Anticommutation bounds for the Kitaev–Ising model on a doubly bridged pair of triangles

With Pauli matrices X, Y, Z on 6 sites, H is the sum of
ZᵢZⱼ − 4XᵢXⱼ on i–j = 2–3, 4–5
ZᵢZⱼ − 4YᵢYⱼ on i–j = 1–2, 3–4, 5–6
−3ZᵢZⱼ on i–j = 1–3, 2–5, 4–6
Bound its lowest eigenvalue E₀.

Bounds, including those on the stars' eigenvalues, are rounded outwards (lower ones down, upper ones up). Percentages come from the printed bounds.

The 13 terms alone give E₀ ≥ −5×1 − 5×4 − 3×3 = −34. If strings P anticommute in pairs, (Σ cP)² = Σ c². Split H into such groups, and add up their minima:
  −4X₂X₃ − 4Y₁Y₂ − 3Z₂Z₅ ≥ −√41
  −4X₄X₅ − 4Y₅Y₆ − 3Z₄Z₆ ≥ −√41
  −4Y₃Y₄ − 3Z₁Z₃ ≥ −5
  the 5 terms left, one by one, ≥ −5
So E₀ ≥ −5×1 − 2×√41 − 5 ≥ −22.807.

Halving some terms between two groups does better:
  Z₂Z₃ − 2Y₃Y₄ ≥ −√5
  −2X₂X₃ − 2Y₁Y₂ − 3Z₁Z₃ ≥ −√17
  −2X₂X₃ − 2Y₁Y₂ − 3Z₂Z₅ ≥ −√17
  Z₄Z₅ − 2Y₃Y₄ ≥ −√5
  −4X₄X₅ − 4Y₅Y₆ − 3Z₄Z₆ ≥ −√41
  Z₁Z₂ ≥ −1
  Z₃Z₄ ≥ −1
  Z₅Z₆ ≥ −1
So E₀ ≥ −2×√5 − 2×√17 − √41 − 3×1 ≥ −22.122.

Or split H into stars, each with half of each of one site's bonds. Their lowest eigenvalues are at least −3.001 for {1,6} and −3.965 for {2,3,4,5}, so E₀ ≥ −21.862.

From above, take a stabilizer state with Y₁Y₂ = Y₃Y₄ = Y₅Y₆ = +1 and Z₁Z₂ = Z₃Z₄ = Z₅Z₆ = −1. The other 7 terms average 0, as each anticommutes with one of these (Z₂Z₃ with Y₁Y₂, X₂X₃ with Z₁Z₂, Z₄Z₅ with Y₃Y₄, X₄X₅ with Z₃Z₄, Z₁Z₃ with Y₁Y₂, Z₂Z₅ with Y₁Y₂, Z₄Z₆ with Y₃Y₄). So E₀ ≤ −3×4 − 3×1 = −15.

Diagonalization certifies −18.34401 ≤ E₀ ≤ −18.34400. Relative to that upper bound, the groups are 21% off, the stars 19% and the stabilizer state 18%. A moment bound minimizes ⟨H⟩ requiring only ⟨O†O⟩ ≥ 0, for O in the span of 1 and:
  the 18 single Paulis (27 moments after symmetry): E₀ ≥ −32.182, 75% off
  the 13 terms, knowing only which anticommute (Lovász): E₀ ≥ −21.121, 15% off
  the terms, with their true products (35 moments): E₀ ≥ −19.877, 8.4% off
  + all strings on a site or bond (177 moments): E₀ ≥ −19.048, 3.8% off
  + products of touching terms (200 moments, 0.1 s): E₀ ≥ −18.34401, <0.001% off
  + products of any two terms (234 moments, 0.3 s): E₀ ≥ −18.34401, <0.001% off

Uncertified means of each type of term:
term | Lovász | last relaxation | a ground state
ZZ on 2–3, 4–5 | −0.738 | −0.398 | −0.398
XX | 0.434 | 0.410 | 0.410
ZZ on 1–2, 3–4, 5–6 | −0.901 | −0.862 | −0.862
YY | 0.675 | 0.799 | 0.799
ZZ on 1–3, 2–5, 4–6 | 0.597 | 0.231 | 0.231